Temple and Lehmann bounds for a Coulomb-plus-square-root potential for bottomonium in the s wave

In the continuum in three dimensions, H = −0.2∇² + V(r), in GeV and GeV⁻¹, for two quarks of mass 5, with V(r) = −0.35/r + 0.7√r. Bound the lowest level E with ℓ = 0, using N-term polynomials in r times r e^(−1.5r) or in r² times r e^(−0.7r²) as reduced radial functions. Errors are relative to the kinetic energy.

Bounds are rounded outwards (lower ones down, upper ones up), and Temple's parameter ρ is rounded down. Errors and the gap come from the printed numbers.

Temple's bound, E ≥ ⟨H⟩ − σ²/(ρ − ⟨H⟩) with σ² = ⟨H²⟩ − ⟨H⟩², follows from (H − E)(H − ρ) ≥ 0. It needs a ρ above ⟨H⟩ and no higher than the rest of this sector's spectrum. Interval arithmetic shows V ≥ 1.3063 − 1.024/r. That Coulomb potential, a constant plus 0.2[−b/r] with b = 5.12, adds 0.2[−b²/(2n + 2)²] to that constant for n nodes. It therefore has its second level at 1.3063 + 0.2[−(5.12/4)²] ≈ 0.9786, so take ρ = 0.97. For reference, node counting gives 0.586167388 < E < 0.586167389, with a kinetic energy near 0.418. The tables give the N-term Ritz upper bound, that state's variance and Temple bound, and Lehmann's lower bound. Brackets give errors from the middle of the node count's interval.

For u = r e^(−1.5r), Hu/u = 0.25/r − 0.45 + 0.7√r. ⟨1/r⟩ = 3/2 = 1.5 and ⟨√r⟩ = 5√3 √π/16 ≈ 0.959369, so ⟨H⟩ ≈ 0.596558. The square is 0.0625/r² − 0.225/r + 0.35/√r + 0.2025 − 0.63√r + 0.49r, so ⟨H²⟩ ≈ 0.28125 − 0.33750 + 0.40293 + 0.20250 − 0.60440 + 0.49000 ≈ 0.43478 and σ² ≈ 0.07890. Temple subtracts 0.07890/0.3734 ≈ 0.2113.
With u normalized and ru added, the matrices of 1, H and H² are S ≈ [[1, 1], [1, 1.33333]], H ≈ [[0.596558, 0.583485], [0.583485, 1.02523]] and G ≈ [[0.434783, 0.210813], [0.210813, 1.11336]]. From the unrounded entries, Ritz's equation is λ² − 1.96101λ + 0.813460 ≈ 0. Lehmann's bound, the best Temple bound in the span, is the root below ρ of det(G − ρH − λ(H − ρS)), here λ² − 5.69044λ + 2.90732 ≈ 0.
N | Ritz | its σ² | its Temple bound | Lehmann
1 | 0.597 (2.6%) | 0.0789 | 0.385 (48%) | 0.385 (48%)
2 | 0.5959 (2.3%) | 0.0594 | 0.437 (36%) | 0.567 (4.6%)
3 | 0.58710 (0.22%) | 0.00390 | 0.5769 (2.2%) | 0.5841 (0.49%)
4 | 0.586185 (0.0042%) | 0.000196 | 0.58567 (0.12%) | 0.58602 (0.035%)
6 | 0.5861703 (0.00070%) | 0.0000153 | 0.586130 (0.0089%) | 0.586154 (0.0032%)
8 | 0.58616750 (0.000027%) | 9.70×10⁻⁶ | 0.586142 (0.0061%) | 0.5861620 (0.0013%)
At N = 8 (50 ms), the Ritz state's innermost 1% of probability carries 94% of σ², and its outermost 1% carries under 1%. The node count's ρ = 1.164 would take Lehmann's bound to 0.5861640 (0.00081%).

For u = r e^(−0.7r²), Hu/u = −0.35/r + 0.84 + 0.7√r − 0.392r². ⟨1/r⟩ = 0.4√35/√π ≈ 1.3351162, ⟨√r⟩ ≈ 0.95338455 and ⟨r²⟩ = 15/14 ≈ 1.0714286, so ⟨H⟩ ≈ 0.620079. The square is 0.1225/r² − 0.588/r − 0.49/√r + 0.7056 + 1.176√r + 0.7644r − 0.65856r² − 0.5488r^(5/2) + 0.153664r⁴, so ⟨H²⟩ ≈ 0.343000 − 0.785048 − 0.545135 + 0.705600 + 1.121180 + 0.728973 − 0.705600 − 0.654022 + 0.294000 ≈ 0.50295 and σ² ≈ 0.11845. Temple subtracts 0.11845/0.34992 ≈ 0.3385.
Adding r²u gives S ≈ [[1, 1.07143], [1.07143, 1.91327]], H ≈ [[0.620079, 0.650432], [0.650432, 1.75109]] and G ≈ [[0.502948, 0.448594], [0.448594, 2.05517]]. From the unrounded entries, Ritz's equation is λ² − 2.01707λ + 0.865993 ≈ 0. Lehmann's is λ² − 2.23723λ + 0.596973 ≈ 0.
N | Ritz | its σ² | its Temple bound | Lehmann
1 | 0.621 (8.3%) | 0.1185 | 0.281 (73%) | 0.281 (73%)
2 | 0.620 (8.1%) | 0.1153 | 0.290 (71%) | 0.309 (66%)
3 | 0.597 (2.6%) | 0.0911 | 0.352 (56%) | 0.408 (43%)
4 | 0.5960 (2.4%) | 0.0908 | 0.353 (56%) | 0.409 (42%)
6 | 0.5914 (1.3%) | 0.0805 | 0.378 (50%) | 0.436 (36%)
8 | 0.5896 (0.82%) | 0.0736 | 0.396 (45%) | 0.449 (33%)
At N = 8 (60 ms), the Ritz state's innermost 1% of probability carries 82% of σ², and its outermost 1% carries 1%.

With ρ = 0.97, the tables give at best 0.5861620 ≤ E ≤ 0.58616750, a gap of 0.0013%.